Freezing one spin at a time: a lower bound for a 12-site piece of the triangular lattice in the Hubbard model

The sites, with one orbital each, lie on a triangular grid:

   1   2   3   4
 5   6   7   8   9  10
  11              12

The 20 nearest-neighbour bonds are 1–2–3–4, 5–6–7–8–9–10, 1–5, 1–6, 2–6, 2–7, 3–7, 3–8, 4–8, 4–9, 5–11, 6–11, 9–12 and 10–12. The Hamiltonian is H = −t Σ hᵢⱼ + U Σ nᵢ↑nᵢ↓, where hᵢⱼ = Σσ (c†ᵢσ cⱼσ + h.c.) hops along a bond. Here t = 1 and U = 2, so energies are in units of t.

We bound E₀, the lowest energy of this finite lattice model with 10 electrons, from below using only 12×12 matrices.

Bounds are rounded outwards (lower ones down, upper ones up), unless marked “about”. Gaps and percentages come from the printed numbers.

The one-electron levels are −3.690, −2.795, −1.847, −0.818, −0.144, 0.513, 0.802, 1, 1.309, 1.589, 2 and 2.081, so 10 free electrons close a shell below a gap of 0.657. Minimizing the one-body part and the interaction separately gives about −18.59. From above, the best determinant found gives −14.297 and a Lanczos vector of spin 0 over 627,264 determinants gives E₀ ≤ −14.888, a correlation energy of 0.591.

Every multiplet has a state with five electrons of each spin. Write H = H↑ + H↓, where H↑ has the up spins' one-body terms and half of the interaction. The down electrons don't move in H↑ (a Falicov–Kimball model), so its minimum is found by freezing them on five sites, raising those by 1, and filling the lowest five levels. H↓ has the same minimum. There are 792 patterns, in 582 symmetry classes, and all were bounded in interval arithmetic in 0.02 s. These are the lowest eight and the highest two. A bond is cut if just one of its ends holds a frozen electron.

frozen on | equivalent patterns | bonds cut | moving electrons there | energy ≥
{3, 5, 6, 8, 10} | 2 | 14 | 1.25 | −7.8117
{2, 3, 6, 8, 10} | 2 | 13 | 1.25 | −7.7957
{3, 6, 8, 9, 10} | 2 | 13 | 1.28 | −7.7923
{3, 5, 6, 8, 9} | 1 | 14 | 1.30 | −7.7851
{2, 3, 5, 8, 10} | 2 | 13 | 1.23 | −7.7839
{2, 3, 5, 6, 8} | 1 | 12 | 1.28 | −7.7739
{2, 3, 6, 8, 9} | 1 | 13 | 1.29 | −7.7685
{3, 5, 8, 9, 10} | 2 | 11 | 1.29 | −7.7629
{1, 2, 5, 7, 11} | 1 | 8 | 1.67 | −7.1261
{1, 2, 4, 7, 11} | 1 | 12 | 1.22 | −7.1099

With {3, 5, 6, 8, 10} frozen, the filled levels are −3.270, −2.414, −1.433, −0.588 and −0.105, and the next is 0.888. Before rounding, the filled levels add up to the table's first energy, so E₀ ≥ 2×(−7.8117) = −15.6234. That closes 80% of the distance from −18.59 to the upper bound and leaves 124% of the correlation energy.

Nothing yet makes the frozen and the moving electrons share one density, as the two spins do at Sᶻ = 0 in any multiplet. Adding Σ wᵢ(nᵢ↑ − nᵢ↓) to H↑ and subtracting it from H↓ leaves H unchanged, and keeps the halves mirror images. A moving electron now pays wᵢ and a frozen one −wᵢ. The table gives mean densities per spin and site for the pattern above, each rounded on its own, and tuned values of w, with w₁ = 0.

equivalent sites | frozen | moving | trial state | w
1 | 0 | 0.64 | 0.53 | 0
2 | 0 | 0.42 | 0.45 | −0.1
3 | 1 | 0.23 | 0.33 | −0.19
4 | 0 | 0.56 | 0.44 | −0.07
5 | 1 | 0.27 | 0.40 | −0.15
6 | 1 | 0.26 | 0.36 | −0.18
7 | 0 | 0.54 | 0.47 | −0.08
8 | 1 | 0.25 | 0.37 | −0.14
9 | 0 | 0.42 | 0.39 | −0.15
10, 12 | 1/2 | 0.37 | 0.39 | −0.17
11 | 0 | 0.66 | 0.48 | −0.08

lowest patterns now | bonds cut | filled levels' sum ≥ | Σw over the pattern | energy ≥
{2, 3, 5, 8, 10} | 13 | −8.3228 | −0.75 | −7.5728
{4, 6, 7, 8, 10} | 12 | −8.2108 | −0.64 | −7.5708
{2, 4, 7, 8, 10} | 11 | −8.1304 | −0.56 | −7.5704
{2, 4, 5, 7, 10} | 14 | −8.1400 | −0.57 | −7.5700
{1, 4, 6, 7, 10} | 13 | −8.0699 | −0.5 | −7.5699
{1, 3, 6, 9, 11} | 14 | −8.1687 | −0.6 | −7.5687

So E₀ ≥ 2×(−7.5728) = −15.1456, and the gap shrinks by 65%, to 44% of the correlation energy. For other U and electron numbers N the same steps give:

U | N | a lowest pattern at w = 0 | bonds cut | E₀ ≥ | with tuned w | E₀ ≤ (determinant)
−4 | 10 | {1, 4, 7, 10, 11} | 14 | −31.047 | −30.350 | −28.245
0.5 | 10 | {3, 5, 6, 8, 10} | 14 | −17.752 | −17.568 | −17.507
4 | 10 | {2, 3, 5, 8, 10} | 13 | −13.538 | −13.154 | −10.768
8 | 10 | {2, 3, 5, 8, 10} | 13 | −11.133 | −10.889 | −7.576
16 | 10 | {2, 5, 8, 10, 12} | 13 | −9.293 | −8.972 | −5.507
2 | 4 | {10, 12} | 2 | −12.818 | −12.376 | −12.213
2 | 6 | {2, 4, 11} | 9 | −15.787 | −15.417 | −15.096
2 | 8 | {1, 3, 7, 11} | 11 | −16.427 | −16.166 | −15.583
2 | 12 | {3, 5, 6, 9, 10, 12} | 12 | −13.145 | −12.647 | −11.474
2 | 14 | {1, 2, 4, 5, 6, 8, 9} | 10 | −9.536 | −9.121 | −7.914
2 | 16 | {1, 2, 3, 4, 6, 7, 8, 9} | 5 | −4.997 | −4.200 | −3.320